Stark shift of cyanoacetic acid at 15 kV/cm

Treat cyanoacetic acid (SMILES N#CCC(=O)O), with the dihedrals O(terminal)–C–C–C near 0° and O–C–O–H near 0°, as a rigid rotor with principal axes a, b and c, ignoring nuclear spin and any torsion or inversion (whose tunnelling can average away a component of a real dipole). Its calculated dipole (B3LYP/def2-SVPD) is 3.98 D along the a axis and 3 D along the b axis. With no angular momentum about the field, a state is a function of the field's direction n = (x, y, z) in the frame (a, b, c). In GHz, with its rounded rotational constants, a coupling of 0.5034 per D·kV/cm and L = −i n×∇ on the unit sphere,

H = 10.2 L_x² + 2.24 L_y² + 1.86 L_z² − 30.1x − 22.7y.

Bound its lowest eigenvalue E, and how well 15 kV/cm orients the dipole. All claims are about this model, not about experiment.

Bounds, including derived ones and any figure marked "at least", are rounded outwards (lower ones down, upper ones up), and the field term's minimum is rounded down. Gaps and percentages come from the printed bounds.

The field term alone gives E ≥ −37.7002. To use the kinetic energy, take Barta's bound E ≥ min Hψ/ψ with ψ = exp(k·n). The linear part of this local energy is (4.1k_x − 30.1)x + (12.06k_y − 22.7)y, when k_z = 0, and the rest is −10.2(n×k)_x² − 2.24(n×k)_y² − 1.86(n×k)_z². Cancelling the linear part, with k ≈ (7.34, 1.88, 0), proves E ≥ −157, worse than before. The better choice k = (1.9, 0.87, 0) has

Hψ/ψ ≈ −22.31x − 12.208y − 1.408x² + 6.149xy − 6.715y² − 15.807z².

Add 15.81(x² + y² + z² − 1), which is zero, and complete the squares:

14.4(x + 0.2135y − 0.7745)² + 8.439(y − 0.4411)² + 0.00322z² − 26.092.

Done in exact fractions, this gives E ≥ −26.10.

From above, k = (2.3, 1.1, 0) has |⟨n⟩| = coth 2|k| − 1/(2|k|) = 0.8039584, with |k| = 2.549510, and energy (0.8039584/2.549510)(2.05·2.3² + 6.03·1.1² − 30.1·2.3 − 22.7·1.1). Hence E ≤ −23.984.

For a convergent ladder, keep the spherical harmonics up to J, and within the rest replace the field term by its minimum, about −37.7002. That lowers H and leaves only shell J + 1 coupled; higher shells lie above 1.86(J + 2)(J + 3) − 37.7002. At J = 0 the coupled levels solve E = −30.1²/[3(−33.60 − E)] − 22.7²/[3(−25.64 − E)], the rest of shell 1 lies at −25.26, and the bound is the least of all these.

J | lower | Ritz (upper) | gap/|E| | time
0 | −43 | 0 | 179% | 8 ms
1 | −36 | −18 | 75% | 5 ms
2 | −26.5 | −23.2 | 14% | 5 ms
3 | −24.18 | −23.99 | 0.79% | 8 ms
4 | −24.0829 | −24.0756 | 0.030% | 8 ms
5 | −24.08006 | −24.07985 | 0.00087% | 9 ms
6 | −24.079991 | −24.079987 | 1.7×10⁻⁵% | 10 ms
7 | −24.079990 | −24.079989 | 4.2×10⁻⁶% | 20 ms

So the exponentials miss E by 8.4% from below and 0.40% from above, and the ladder passes them at J = 3 and J = 3. Second-order perturbation theory, −(30.1²/4.1 + 22.7²/12.06)/3 = −87.9, is too low by at least 63. Harmonic libration about the field, with quanta 11.84 and 19.66, gives half their sum less 37.7002, or −21.95, too high by at least 2.1. Taken alone, the dipole along a gives [−20.047, −20.046] and the dipole along b gives [−9.6239, −9.6238]; their sum is too low by at least 5.5.

E is concave in the field, and its slope against the relative field is −√(30.1² + 22.7²)⟨cos⟩, for the angle between dipole and field. At 14.85 and 15.15 kV/cm it is at least −23.78211 and −24.37827, against at most −24.07998 midway. So (−23.78211 + 24.07998)/0.01 ≤ √(30.1² + 22.7²)⟨cos⟩ ≤ (−24.07998 + 24.37827)/0.01, and for cyanoacetic acid ⟨cos⟩ lies in [0.7901, 0.7913]. The last Ritz state has ⟨n⟩ = (0.728, 0.348, 0), uncertified, for a dipole along (0.798, 0.602, 0). The next eigenvalue of this H, 4.1 above E without a field, lies in [−9.691754, −9.691751] by the last row's matrices, which is 14.3882 to 14.3883 above it.

Gaps and ratios use the printed bounds unless stated. Intermediate decimals and uncertified values are each rounded from full precision. The comparisons with E use the table's best bounds, which are tighter than the worked exponentials'.